Casimir bounds for a Heisenberg magnet in a field on an infinite decorated chain of four sites per cell

Site i has spin sᵢ and spin vector Sᵢ (ħ = 1). H is the sum of h over all shifts of the site numbers by multiples of 4. Enclose the ground-state energy per cell, e₀, for
  h = 2S₁·S₂ + 3S₁·S₄ + S₂·S₄ + 2S₃·S₄ + S₃·S₈ + 3S₄·S₆ − 5(S₁ᶻ + S₂ᶻ + S₃ᶻ + S₄ᶻ), with spin 1 on sites 1 and 2; 1/2 on sites 3 and 4

Bounds are rounded outwards (lower ones down, upper ones up). Percentages come from the rounded numbers as printed.

Giving each term its own lowest eigenvalue, e₀ ≥ −113/4. Larger blocks can do better, and the addition of angular momenta solves some of them. Translates of a term count as the same term.

If the spins of two groups of sites add up to p ≥ q, the scalar product of their spin vectors is at least −q(p + 1). Two groups of sites whose spins add up to p and q have, at total spin S, a scalar product of at least [S(S+1) − p(p+1) − q(q+1)]/2. When a block's field μ equals one of its allowed values of S, S(S+1)/2 − μS is least there. Allowing single bonds to take shares of the field, write h as the sum of the left sides in
  2(−S₃ᶻ) ≥ −1
  2[S₁·S₂ − 2(S₁ + S₂)ᶻ] ≥ 2[(6 − 2·2)/2 − 4] = −6
  (7/3)S₁·S₄ ≥ −(7/3)·(1/2)·2 = −7/3
  (2/3)[S₁·S₄ − (3/2)(S₁ + S₄)ᶻ] ≥ (2/3)[(15/4 − 2 − 3/4)/2 − 9/4] = −7/6
  (7/3)S₆·S₄ ≥ −7/3
  (2/3)[S₆·S₄ − (3/2)(S₄ + S₆)ᶻ] ≥ −7/6
  S₂·S₄ ≥ −(1/2)·2 = −1
  2[S₃·S₄ − (S₃ + S₄)ᶻ] ≥ 2[(2 − 2·(3/4))/2 − 1] = −3/2
  S₃·S₈ − (S₃ + S₈)ᶻ ≥ (2 − 2·(3/4))/2 − 1 = −3/4
The shared terms add up: −2 − 2 − 1 = −5 for S₃ᶻ; −2·2 − (2/3)·(3/2) = −5 for S₁ᶻ, S₂ᶻ; 7/3 + 2/3 = 3 for S₁·S₄, S₄·S₆; −(2/3)·(3/2) − (2/3)·(3/2) − 2 − 1 = −5 for S₄ᶻ. So e₀ ≥ −69/4 = −17.25.

Allowing stars (a site with some of its neighbours), write h as the sum of the left sides in
  (7/5)[S₁·S₂ − 2(S₁ + S₂)ᶻ] ≥ (7/5)[(6 − 2·2)/2 − 4] = −21/5
  (2/5)[S₆·S₄ − (3/2)(S₄ + S₆)ᶻ] ≥ (2/5)[(15/4 − 2 − 3/4)/2 − 9/4] = −7/10
  (7/20)[S₁·(S₂ + S₄) − (3/2)(S₁ + S₂ + S₄)ᶻ] ≥ (7/20)[(15/4 − 2 − 15/4)/2 − 9/4] = −91/80
  (1/4)[S₆·(S₄ + S₅) − (3/2)(S₄ + S₅ + S₆)ᶻ] ≥ (1/4)[(15/4 − 2 − 15/4)/2 − 9/4] = −13/16
  S₈·(S₃ + S₇) − (3/2)(S₃ + S₇ + S₈)ᶻ ≥ (15/4 − 3/4 − 2)/2 − 9/4 = −7/4
  (13/20)[S₄·(S₁ + S₃) − 2(S₁ + S₃ + S₄)ᶻ] ≥ (13/20)[(6 − 3/4 − 15/4)/2 − 4] = −169/80
  S₄·(S₁ + S₆) ≥ −(1/2)·3 = −3/2
  (7/20)[S₄·(S₃ + S₆) − 2(S₃ + S₄ + S₆)ᶻ] ≥ (7/20)[(6 − 3/4 − 15/4)/2 − 4] = −91/80
  S₄·(S₁ + S₂ + S₆) ≥ −(1/2)·4 = −2
Here 7/5 + 7/20 + 1/4 = 2 for S₁·S₂; −(7/5)·2 − (7/20)·(3/2) − (1/4)·(3/2) − (13/20)·2 = −5 for S₁ᶻ; −(7/5)·2 − (2/5)·(3/2) − (7/20)·(3/2) − (1/4)·(3/2) − (7/20)·2 = −5 for S₂ᶻ; 2/5 + 1/4 + 1 + 7/20 + 1 = 3 for S₄·S₆; −(2/5)·(3/2) − (7/20)·(3/2) − (1/4)·(3/2) − 1·(3/2) − (13/20)·2 − (7/20)·2 = −5 for S₄ᶻ; 7/20 + 13/20 + 1 + 1 = 3 for S₁·S₄; 1 + 13/20 + 7/20 = 2 for S₃·S₄; −1·3 − (13/20)·2 − (7/20)·2 = −5 for S₃ᶻ. So e₀ ≥ −15.35.

Over all pairs of a group with total spin S, Σ Sᵢ·Sⱼ = [S(S+1) − Σ sᵢ(sᵢ+1)]/2. Allowing fully connected groups, write h as the sum of the left sides in
  S₁·S₂ − 2(S₁ + S₂)ᶻ ≥ (6 − 2·2)/2 − 4 = −3
  (34/45)S₆·S₄ ≥ −(34/45)·(1/2)·2 = −34/45
  (4/9)[S₆·S₄ − (3/2)(S₄ + S₆)ᶻ] ≥ (4/9)[(15/4 − 2 − 3/4)/2 − 9/4] = −7/9
  (1/3)[S₈·(S₃ + S₇) − (3/2)(S₃ + S₇ + S₈)ᶻ] ≥ (1/3)[(15/4 − 3/4 − 2)/2 − 9/4] = −7/12
  (11/15)S₄·(S₁ + S₆) ≥ −(11/15)·(1/2)·3 = −11/10
  (1/3)[S₄·(S₃ + S₆) − 2(S₃ + S₄ + S₆)ᶻ] ≥ (1/3)[(6 − 3/4 − 15/4)/2 − 4] = −13/12
  (3/5)[S₈·(S₃ + S₅ + S₇) − (5/2)(S₃ + S₅ + S₇ + S₈)ᶻ] ≥ (3/5)[(35/4 − 3/4 − 6)/2 − 25/4] = −63/20
  (1/15)[S₈·(S₃ + S₇ + S₁₀) − (5/2)(S₃ + S₇ + S₈ + S₁₀)ᶻ] ≥ (1/15)[(35/4 − 3/4 − 6)/2 − 25/4] = −7/20
  (2/3)S₄·(S₁ + S₃ + S₆) ≥ −(2/3)·(1/2)·(7/2) = −7/6
  S₁·S₂ + S₁·S₄ + S₂·S₄ − (3/2)(S₁ + S₂ + S₄)ᶻ ≥ (15/4 − 2·2 − 3/4)/2 − 9/4 = −11/4
Here 1 + 1 = 2 for S₁·S₂; −1·2 − (3/5)·(5/2) − 1·(3/2) = −5 for S₁ᶻ; −1·2 − (4/9)·(3/2) − (1/3)·2 − (1/15)·(5/2) − 1·(3/2) = −5 for S₂ᶻ; 34/45 + 4/9 + 11/15 + 1/3 + 1/15 + 2/3 = 3 for S₄·S₆; −(4/9)·(3/2) − (1/3)·(3/2) − (1/3)·2 − (3/5)·(5/2) − (1/15)·(5/2) − 1·(3/2) = −5 for S₄ᶻ; 1/3 + 3/5 + 1/15 = 1 for S₃·S₈; 1/3 + 1/3 + 3/5 + 1/15 + 2/3 = 2 for S₃·S₄; −(1/3)·3 − (1/3)·2 − (3/5)·5 − (1/15)·5 = −5 for S₃ᶻ; 11/15 + 3/5 + 2/3 + 1 = 3 for S₁·S₄. So e₀ ≥ −883/60 ≥ −14.7167. Allowing bipartite blocks (two groups with every bond between them) gains nothing.

For an upper bound, take the state, repeated every eight sites, with
  S₁ + S₃ + S₆ (spin 5/2) and S₄ coupled to spin 2 up, with scalar product −7/4 and ⟨S₁ᶻ⟩ = ⟨S₆ᶻ⟩ = 14/15, ⟨S₃ᶻ⟩ = 7/15, ⟨S₄ᶻ⟩ = −1/3
  S₅ + S₇ + S₁₀ (spin 5/2) and S₈ coupled to spin 2 up, with scalar product −7/4 and ⟨S₅ᶻ⟩ = ⟨S₁₀ᶻ⟩ = 14/15, ⟨S₇ᶻ⟩ = 7/15, ⟨S₈ᶻ⟩ = −1/3
In a group of sites at its largest spin p, Sᵢ acts as sᵢ/p times the group's spin, and an inner bond gives sᵢsⱼ. The moments follow from a rule: if spins p and q are coupled to total spin S with Sᶻ = S, the first has the mean z component [S(S+1) + p(p+1) − q(q+1)]/(2S + 2). A bond between separate factors of the state gives ⟨Sᵢᶻ⟩⟨Sⱼᶻ⟩. Two cells give e₀ ≤ [2·(14/15)·(14/15) + 3·(−7/10) + (14/15)·(−1/3) + 2·(−7/20) + (7/15)·(−1/3) + 3·(−7/10) + 2·(14/15)·(14/15) + 3·(−7/10) + (14/15)·(−1/3) + 2·(−7/20) + (7/15)·(−1/3) + 3·(−7/10) − 5·4]/2 = −6131/450 ≤ −13.6244.

Hence −14.7167 ≤ e₀ ≤ −13.6244, a gap of 8.0% of the trial energy's depth below the spectrum's mean (at 0).